Barta's bound for the Heisenberg model on a 16-site fragment of the simple cubic lattice

For 16 spins 1/2, H = Σ Sᵢ·Sⱼ over 26 bonds: 1–2, 1–4, 1–8, 2–3, 2–5, 2–9, 3–6, 3–10, 4–5, 4–7, 4–11, 5–6, 5–12, 6–13, 7–14, 8–9, 8–11, 8–15, 9–10, 9–12, 10–13, 11–12, 11–14, 11–16, 12–13, 15–16. Bound the lowest energy E with total Sᶻ = 0, and the step from E to the lowest energy with Sᶻ = 1.

Bounds are rounded outwards (lower ones down, upper ones up) unless marked “about”. Errors and the step's range come from the printed bounds.

Rotating the sublattice {1,3,5,7,9,11,13,15} by π about z (Marshall) makes every exchange element −1/2, so E ≥ min Hψ/ψ for any ψ > 0 on the 12,870 configurations with 8 spins down. By Lieb–Mattis the ground state has spin (8 − 8)/2 = 0, so E is its energy. If a counts antiparallel bonds, ψ = 1 has Hψ/ψ = 6.5 − a. As a is at most 26 and averages 26×2×8×8/(16×15) = 208/15, −19.5 ≤ E ≤ −7.366.

Take ψ = tᵃ with t = 1.26. Exchanging an antiparallel bond's spins adds −½t^(the change in a) to the diagonal energy. The worst configuration at each a:
a | configurations | down spins of the worst | Hψ/ψ
26 | 2 | {1,3,5,7,9,11,13,15} | −6.5 − ½(2t⁻² + 6t⁻⁴ + 9t⁻⁵ + 6t⁻⁶ + 3t⁻⁷) ≥ −10.785
24 | 4 | {2,4,6,8,10,12,14,15} | −5.5 − ½(t² + t⁻² + 3t⁻³ + 6t⁻⁴ + 8t⁻⁵ + 5t⁻⁶) ≥ −10.434
22 | 22 | {1,2,6,7,10,11,12,15} | −4.5 − ½(2t⁻¹ + 8t⁻² + 8t⁻³ + 4t⁻⁴) ≥ −10.607
21 | 54 | {2,4,6,10,11,12,14,15} | −4 − ½(t³ + t + 2 + t⁻¹ + 3t⁻² + 3t⁻³ + 7t⁻⁴ + 2t⁻⁵ + t⁻⁶) ≥ −10.551
20 | 92 | {1,3,6,7,9,11,12,15} | −3.5 − ½(t² + 2t + 2 + 2t⁻¹ + 4t⁻² + 5t⁻³ + 2t⁻⁴ + 2t⁻⁵) ≥ −10.569
19 | 196 | {1,3,5,7,9,12,13,15} | −3 − ½(t⁷ + 2 + 6t⁻² + 4t⁻³ + 4t⁻⁴ + 2t⁻⁵) ≥ −10.519
18 | 422 | {1,2,3,7,11,12,13,15} | −2.5 − ½(4t² + 4 + 2t⁻¹ + 4t⁻² + 4t⁻³) ≥ −10.729
17 | 866 | {1,4,5,6,9,10,14,15} | −2 − ½(t³ + t² + t + 8 + 2t⁻¹ + 4t⁻²) ≥ −10.478
16 | 1348 | {4,5,6,8,9,10,14,15} | −1.5 − ½(5t² + 2t + 4 + 3t⁻¹ + 2t⁻²) ≥ −10.550
15 | 1882 | {3,4,5,10,11,12,14,15} | −1 − ½(2t³ + 2t² + 5t + 5 + t⁻²) ≥ −10.553
14 | 2190 | {4…10,15} | −0.5 − ½(2t³ + 6t² + 2t + 4) ≥ −10.524
13 | 2170 | {1,2,6,7,8,9,13,15} | −½(t⁷ + t³ + 3t² + 4t + 4) ≥ −10.423
12 | 1678 | {1,4,6,7,8,10,13,15} | 0.5 − ½(2t⁵ + 2t³ + 4t² + 2t + 2) ≥ −10.112
11 | 1060 | {1…6,14,15} | 1 − ½(2t⁶ + 2t⁴ + 2t³ + t + 3 + t⁻²) ≥ −9.968
10 | 532 | {1,8…14} | 1.5 − ½(t⁶ + 4t⁴ + 2t³ + t² + 2t) ≥ −9.596
9 | 238 | {1…7,15} | 2 − ½(t⁷ + 2t⁶ + 2t⁴ + t³ + t² + 2) ≥ −9.837
8 | 98 | {1,2,4,5,8,9,11,12} | 2.5 − ½(4t⁵ + 2t⁴ + 2t³) ≥ −8.373
7 | 14 | {1…7,14} | 3 − ½(2t⁶ + 2t⁵ + 2t⁴ + t³) ≥ −7.698
4 | 2 | {2,3,5,6,9,10,12,13} | 4.5 − ½(t⁷ + 2t⁶ + t⁵) ≥ −3.611
So E ≥ −10.785. Raising t worsens the row a = 18, and lowering it a = 26. Numerically, those values of a hold 10% and 12% of the true state's weight.

For comparison, H is the sum of the stars of 2, 3, 4 and 5 bonds around {1,3,5,7,9,11,13,15}, with the minima −(2 + 2)/4, −(3 + 2)/4, −(4 + 2)/4 and −(5 + 2)/4, so E ≥ −2×1 − 3×1.25 − 2×1.5 − 1.75 = −10.5.

The eigenvector certifies −9.68371 ≤ E ≤ −9.68370. Barta's and Rayleigh's bounds, each optimized, with parameters counted after symmetry and errors relative to that upper end:
  tᵃ (1 parameter): −10.729 (11%) and −9.241 (4.6%)
  a factor per bond (15 parameters, 0.1 s): −10.466 (8.1%) and −9.445 (2.5%)
  + pairs at distance 2 (39 parameters, 0.8 s): −10.278 (6.1%) and −9.568 (1.2%)
  + all pairs (59 parameters, 3 s): −10.128 (4.6%) and −9.620 (0.66%)
Rayleigh's best t is about 1.358, and at its unrounded value Barta's bound is about −15.1.

With 7 spins down, such functions give [−9.655, −9.117]. So by them alone the singlet–triplet gap lies between −9.655 + 9.62 = −0.035 and −9.117 + 10.128 = 1.011, which doesn't even show its sign. That sector's eigenvector certifies [−9.15619, −9.15618], and the two eigenvectors narrow the difference to [0.52751, 0.52753].